Ge–H stretches of germetane with 2 quanta

In germetane (SMILES C1[CH2][GeH2][CH2]1), in one puckered conformation, take 2 Ge–H bonds that share their Ge atom, namely those of the GeH₂ group, and no other motion. With Δrᵢ a bond's extension and Morse parameters a = 1.46 Å⁻¹, let xᵢ = aᵢΔrᵢ ∈ ℝ, pᵢ = −i∂/∂xᵢ and yᵢ = 1 − exp(−xᵢ). Masses, angles and B3LYP/def2-SVP force constants, rounded, give in cm⁻¹

H = 36.1(p₁² + p₂²) − 0.32p₁p₂ + 30700y₁² + 30500y₂² − 70y₁y₂.

With eigenvalues E₀ ≤ E₁ ≤ … counted by multiplicity, enclose the cluster E₃ to E₅, in which the bonds share 2 quanta. All claims are about this model, not about experiment.

Bounds, including derived ones and the highest Ritz value, are rounded outwards (lower ones down, upper ones up), and the fraction paid for each cross term is rounded up. Percentages come from the printed numbers.

Uncoupled, the Morse levels are 2105.488(v + ½) − 36.1(v + ½)² for bond 1 and 2098.619(v + ½) − 36.1(v + ½)² for bond 2. In products of those states the cluster's diagonal energies are 6078.3 for |20⟩; 6143.5 for |11⟩; 6064.5 for |02⟩. Moving one quantum gives elements such as ⟨20|H|11⟩ = −7.6; for harmonic bonds 1 and 2 with a single quantum it would be −0.16·29.11 − 35/29.11 = −5.9, where 29.11 is the geometric mean of √(30700/36.1) and √(30500/36.1). The eigenvalues of this block are the usual local-mode estimate, and are not bounds.

To count levels, pay for each cross term out of its two squares (2|ab| ≤ a² + b²). That leaves 0.995 of the pᵢ² terms and 0.998 of the yᵢ² terms, so H is at least a sum of Morse oscillators with levels 2098.116(v + ½) − 35.9195(v + ½)² for bond 1 and 2091.271(v + ½) − 35.9195(v + ½)² for bond 2. It gives E₃ ≥ 6043.7, which is 20.0 too low. But it has just 6 states with at most 2 quanta, and the lowest of the others, |03⟩, proves E₆ ≥ 7919.5.

That is 1774 above the highest Ritz value in those 6 products, 6145.13, so Temple's inequality, with that Ritz vector's variance, gives E₅ ≥ 6145.09. For the other levels it would divide by spacings inside the cluster. Lehmann's method needs only the outer gap: if (H − λ)(H − 7919.5) is negative on a j-dimensional space, then E_(6−j) > λ. The table gives the distance between Lehmann's and Ritz's bounds before rounding (but with their floating-point margins), for three levels and for the widest in the cluster, which is also given relative to the cluster's spread of 81.4.

quanta in the basis | functions | E₀ | E₃ | E₅ | widest | widest/spread | time
≤ 2 | 6 | 0.00014 | 0.019 | 0.028 | 0.028 | 0.034% | 20 ms
≤ 4 | 15 | 7.4×10⁻⁷ | 0.0020 | 0.0021 | 0.0021 | 0.0026% | 30 ms
≤ 6 | 28 | 1.9×10⁻⁸ | 2.3×10⁻⁵ | 2.0×10⁻⁵ | 2.3×10⁻⁵ | 2.8×10⁻⁵% | 30 ms
≤ 8 | 45 | 1.6×10⁻⁸ | 4.2×10⁻⁷ | 3.2×10⁻⁷ | 4.2×10⁻⁷ | 5.2×10⁻⁷% | 40 ms

The best enclosures are 2083.97988 ≤ E₀ ≤ 2083.97989 and the following. The last column is the Ritz state's weight on products with all quanta in one bond, uncertified.

level | enclosure | block's eigenvalue | which is | weight
E₃ | [6063.73372, 6063.73373] | 6063.74231 | too high | 0.99
E₄ | [6077.46518, 6077.46519] | 6077.47429 | too high | 0.99
E₅ | [6145.10974, 6145.10975] | 6145.1211 | too high | 0.02

The same calculation encloses the lower clusters. The lowest 2 levels of a cluster span [13.068, 13.069] with 1 quantum and [13.731, 13.732] with 2. So for these Ge–H bonds the span provably grows from 1 to 2 quanta.

Gaps and ratios use the printed bounds unless stated. Intermediate decimals and uncertified values are each rounded from full precision.